Bounds on the magnetization of the Kondo–Heisenberg model on the chain at n = 1

Spin-½ electrons move on an infinite one-dimensional lattice. Each site i also has a localized spin ½, labelled i′. The bonds are j–(j+1). Each site has two bonds.

  H = Σ_bonds [−t T_ij + J′ S_i′·S_j′] + Σ_sites J_K S_i·S_i′,

with T_ij = Σ_σ (c†_iσ c_jσ + h.c.) and S_i the spin at i. Here t = 1, J′ = 0.5 and J_K = 3. There is n = 1 electron per site. Let m be twice the total Sᶻ per site, and e(m) the lowest energy per site at that m. How large can m be in a ground state, with and without a field term −b m?

Bounds are rounded outwards (lower ones down, upper ones up), the lines' intercepts down and trial values Φ up. Percentages come from the printed numbers, and the percentage of saturation is rounded up.

Lower bounds come from Anderson's argument. In a symmetry-averaged state equivalent terms have equal means, so one cell of H − 2bSᶻ has the same mean as any cluster operator h with the same total coefficient for each type of term. That mean is at least the lowest level of h over all particle numbers. The coefficients are optimized on the sites 0 1 2, and then on 0 1 2 3 4, there with T_ij and S_i·S_j allowed on further pairs, in 4 s a point. Upper bounds are from matrix-product states of bond dimension up to 56. The gap between the two is given relative to the energy 0.287 that the lowest trial state gains over uncorrelated sites, filled at random so as to minimize just the on-site terms. These have energy −2.250.

At m = 1/2, with sites numbered from 1 as listed, the coefficients on three sites, at b = 0.94, round to
  h = −(T_12 + T_23)/2 + 0.91(S_1·S_1′ + S_3·S_3′)/2 + 2.09 S_2·S_2′ + 0.5(S_1′·S_2′ + S_2′·S_3′)/2 − 0.47(Sᶻ_1 + Sᶻ_3)/2 − 1.41 Sᶻ_2 − 0.7(Sᶻ_1′ + Sᶻ_3′)/2 − 1.18 Sᶻ_2′.
With 0, 1, 2, … electrons the lowest levels are about −0.82, −2.23, −2.51, −2.661, −2.51, −2.23, −0.82. The proved minimum gives e ≥ −2.6615 + 0.94 × 0.5 ≥ −2.192.

At m = 3/2, the coefficients on three sites, at b = 2.87, round to
  h = −(T_12 + T_23)/2 + 0.96(S_1·S_1′ + S_3·S_3′)/2 + 2.04 S_2·S_2′ + 0.5(S_1′·S_2′ + S_2′·S_3′)/2 − 2.48(Sᶻ_1 + Sᶻ_3)/2 − 3.26 Sᶻ_2 − 2.02(Sᶻ_1′ + Sᶻ_3′)/2 − 3.72 Sᶻ_2′.
The levels are about −2.75, −4.33, −4.827, −4.868, −4.827, −4.33, −2.75. The proved minimum gives e ≥ −4.8681 + 2.87 × 1.5 ≥ −0.564. A separate certificate, not shown, has less rounded coefficients, and its own minimum over all particle numbers gives −0.563.

The table's other lower bounds, including all those on 5 sites, come from separate certificates that are not shown. Unless stated otherwise, what follows uses the better lower bound in each row. Full polarization is m = 2. Each certificate holds at every m, as a line of slope b below e(m).
m | lower bound, 3 sites | lower bound, 5 sites | upper bound | gap | the better bound's line
0 | −2.568 | −2.540 | −2.537 | 1.0% | −2.54 − 0.001m
1/2 | −2.192 | −2.086 | −2.052 | 12% | −2.618 + 1.063m
2/3 | −2.034 | −1.900 | −1.864 | 13% | −2.672 + 1.158m
1 | −1.586 | −1.472 | −1.419 | 18% | −2.922 + 1.45m
4/3 | −1.042 | −0.876 | −0.826 | 17% | −3.811 + 2.201m
3/2 | −0.563 | −0.497 | −0.454 | 15% | −4.013 + 2.344m
The fully polarized state is a single product state, with e(2) = 0.875 exactly.

Without a field, no line may lie above a trial energy at the ground state's m. Here the state with m = 0 reaches −2.537, so m ≤ (−2.537 + 2.618)/1.063 ≤ 0.08. That is 4% of saturation at most. By convexity and spin reversal e(0) is the minimum, so full polarization costs at least 0.875 + 2.537 = 3.412 and at most 0.875 + 2.540 = 3.415 per site. To beat the state with m = 3/2, saturation needs b ≥ (0.875 + 0.454)/0.5 ≥ 2.658.

In a field, m minimizes e − bm. A line a + sm and a trial value Φ of e − bm then require a + (s − b)m ≤ Φ.
  At b = 0.5 the state with m = 0 reaches −2.537, so m ≤ (−2.537 + 2.618)/(1.063 − 0.5) ≤ 0.15.
  At b = 0.9 the state with m = 0 reaches −2.537, so m ≤ (−2.537 + 2.618)/(1.063 − 0.9) ≤ 0.50.
  At b = 1.4 the state with m = 1 reaches −2.819, so m ≥ (−2.819 + 2.672)/(1.158 − 1.4) ≥ 0.60 and m ≤ (−2.819 + 3.811)/(2.201 − 1.4) ≤ 1.24.
  At b = 1.9 the state with m = 4/3 reaches −3.359, so m ≥ (−3.359 + 2.922)/(1.45 − 1.9) ≥ 0.97 and m ≤ (−3.359 + 4.013)/(2.344 − 1.9) ≤ 1.48.

Convexity also brackets the field that holds a given m between chords:
  m = 1/2: b ≥ (−2.086 + 2.537)/0.5 ≥ 0.90 and b ≤ (−1.864 + 2.086)/(1/6) ≤ 1.34
  m = 2/3: b ≥ (−1.900 + 2.537)/(2/3) ≥ 0.95 and b ≤ (−1.419 + 1.900)/(1/3) ≤ 1.45
  m = 1: b ≥ (−1.472 + 1.864)/(1/3) ≥ 1.17 and b ≤ (−0.826 + 1.472)/(1/3) ≤ 1.94
  m = 4/3: b ≥ (−0.876 + 1.419)/(1/3) ≥ 1.62 and b ≤ (−0.454 + 0.876)/(1/6) ≤ 2.54
  m = 3/2: b ≥ (−0.497 + 0.826)/(1/6) ≥ 1.97 and b ≤ (0.875 + 0.497)/0.5 ≤ 2.75